Finite-size gap criteria for a qutrit chain with a matrix-product ground state

On an infinite chain with the states |0⟩, |1⟩, |2⟩, Ω has amplitudes ⋯A(s₁)A(s₂)⋯, where
A(0) = [[1,−1], [−1,−3]]
A(1) = [[1,1], [3,−1]]
A(2) = [[1,−1], [−2,2]]
In H = Σhᵢ, each h projects 2 adjacent sites on the kernel of their density matrix in Ω. Bound the bulk gap Δ.

All bounds are rounded outwards (lower ones down, upper ones up). The percentage width comes from the printed bounds, as does the percentage after “at least”, which is rounded down.

The entries of A(s₁)A(s₂) give the 2-site states that occur in Ω:
(1,1): 2|00⟩ − 2|01⟩ + 3|02⟩ + 4|11⟩ − |12⟩ + 2|20⟩ − 2|21⟩ + 3|22⟩
(1,2): 2|00⟩ + 2|01⟩ − 3|02⟩ − 4|10⟩ + |12⟩ + 2|20⟩ + 2|21⟩ − 3|22⟩
(2,1): 2|00⟩ − 10|01⟩ + 5|02⟩ + 4|10⟩ + 5|12⟩ − 4|20⟩ + 4|21⟩ − 6|22⟩
(2,2): 10|00⟩ + 2|01⟩ − 5|02⟩ + 4|11⟩ − 5|12⟩ − 4|20⟩ − 4|21⟩ + 6|22⟩
They span 4 of 9 dimensions. Products of length 2 span all 2×2 matrices and 3 sites have exactly 4 zero-energy states. So on any longer stretch those differ only by their end indices, and Ω is the infinite chain's only one. The range of h is the orthogonal complement, spanned by these vectors:
|00⟩ + |02⟩ − |10⟩ − 2|11⟩ + |12⟩ − 2|21⟩
|00⟩ + |02⟩ − |10⟩ − 2|11⟩ + |12⟩ + |21⟩ + 2|22⟩
|01⟩ + 2|02⟩ − 2|10⟩ − 2|20⟩
|00⟩ + |01⟩ + 2|02⟩ − |11⟩ − 2|12⟩ − |21⟩ − 2|22⟩
|00⟩ + 3|01⟩ + |02⟩ + 2|10⟩ + |11⟩ + 3|12⟩

H² is H plus anticommutators, and only those of overlapping terms can be negative. Projectors obey {h₁,h₂} ≥ −c(h₁ + h₂), where c² is the largest eigenvalue x < 1 of h₁h₂. Its distinct blocks with such an x above 0:
On the 27 states connected to |000⟩ h₁ and h₂ have ranks 15 and 15; x = 0.804
So c ≤ 0.897: H² ≥ (1 − 2c)H has coefficient −0.794 and fails.

Finite-size criteria. Let εₘ be the least nonzero level of m consecutive terms. Here ε₅ ≥ 0.0828, so for weights wⱼ the translates of (Σwⱼhⱼ)² sum to at least ε₅(Σwⱼ)²H/5, by Cauchy–Schwarz. That sum counts the products of terms n apart with weight qₙ = Σwⱼwⱼ₊ₙ. Compared with q₁H², it lacks only products of commuting terms, which are ≥ 0, and h² = h bounds its excess.
Knabe's flat weights: w = (1, 1, 1, 1, 1), q = (5, 4, 3, 2, 1), so 4H² + H ≥ (5²/5)·0.0828H, which is empty unless ε₅ > 1/5.
Gosset and Mozgunov's j(m + 1 − j): w = (5, 8, 9, 8, 5), q = (259, 224, 154, 80, 25), so 224H² + 35H ≥ (35²/5)·0.0828H, which is empty unless ε₅ > 1/7.

The transfer map E(X) = ΣA(s)XA(s)ᵀ is [[3,−1,−1,3], [0,−2,6,0], [0,6,−2,0], [14,−4,−4,14]] on X₁₁,X₁₂,X₂₁,X₂₂. From (x + 8)x(x − 4)(x − 17) = 0 its top eigenvalue is λ = 17, with left eigenvector L = [[13,−5], [−5,13]] and right R = diag(3, 14). The next in modulus is −8, so the correlation length is 1.33.

One site has density matrix [[1508,396,−818], [396,804,−966], [−818,−966,1445]]/3757. A single mode Σₓe^(ikx)(Oₓ − ⟨O⟩)Ω is orthogonal to Ω, so Δ is at most its energy f/S, where f and S are the Fourier sums over all x of ⟨O₀†HOₓ⟩ and of the connected Cₓ = ⟨O₀†Oₓ⟩. Cₓ and S come from unrounded values:
O | ⟨O⟩ | C₀, C₁, C₂ | f | k | S | Δ ≤
|0⟩⟨0| | 116/289 | 0.240, 0.0944, 0.0207 | 0.1395 + 0.03288 cos k | 0 | 0.4832 | 0.357
|0⟩⟨1| | 0.105 | 0.203, −0.0477, 0.0358 | 0.0831 − 0.0171 cos k | π | 0.430 | 0.234
|0⟩⟨2| | −0.218 | 0.337, −0.0178, 0.0331 | 0.123 + 0.0206 cos k | π | 0.498 | 0.206
|1⟩⟨0| | 0.105 | 0.390, −0.0477, 0.0358 | 0.463 + 0.00446 cos k | π | 0.617 | 0.744
|1⟩⟨1| | 0.214 | 0.168, 0.00957, 0.000725 | 0.2736 − 0.009267 cos k | 0 | 0.1892 | 1.40
|1⟩⟨2| | −0.257 | 0.319, 0.0286, 0.00667 | 0.5107 + 0.003887 cos k | 0 | 0.3933 | 1.31
|2⟩⟨0| | −0.218 | 0.354, −0.0178, 0.0331 | 0.3674 − 0.007380 cos k | π | 0.5151 | 0.728
|2⟩⟨1| | −0.257 | 0.148, 0.0286, 0.00667 | 0.164 + 0.0151 cos k | 0 | 0.223 | 0.804
|2⟩⟨2| | 5/13 | 40/169, 160/2873, 0.0131 | 0.2657 − 0.001423 cos k | 0 | 840/2197 | 0.692
Optimizing a plane wave of one tensor B that replaces the A's on 1, 2, 3, 4, 5 sites (8, 24, 72, 216, 648 parameters, 2 s) gives Δ ≤ 0.0659, 0.0642, 0.0637, 0.0635, 0.0635 at k = π.

The lower bounds from each length follow, but no length makes a finite-size criterion positive. A semidefinite program also finds a γ for which H² − γH splits into positive m-term pieces and positive distant products, so Δ ≥ γ.
m | largest matrix | εₘ ≥ | unknowns in the program | γ | seconds
2 | 27 | 0.1031 | 15 | fails (≈ −0.36) | 0.01
3 | 81 | 0.0971 | 276 | 0.0540 | 0.09
4 | 243 | 0.0885 | 3003 | 0.0611 | 7
5 | 729 | 0.0828 | – | not run | 0.5

So 0.0611 ≤ Δ ≤ 0.0635, a width of 3.8% of the upper bound. The level ε₅ exceeds Δ by at least 30%.

Multiplying A(1) by t and rebuilding h gives these brackets, from γ on 3 terms and B on 4 sites:
t | correlation length | Δ
1/3 | 0.950 | 0.00778 to 0.0168
1/2 | 0.944 | 0.0311 to 0.0403
1 | 1.33 | 0.0540 to 0.0635
2 | 2.80 | 0.00591 to 0.0250
3 | 5.23 | 0 to 0.00763
So t = 1 has a larger gap than t = 1/2, despite its longer correlation length.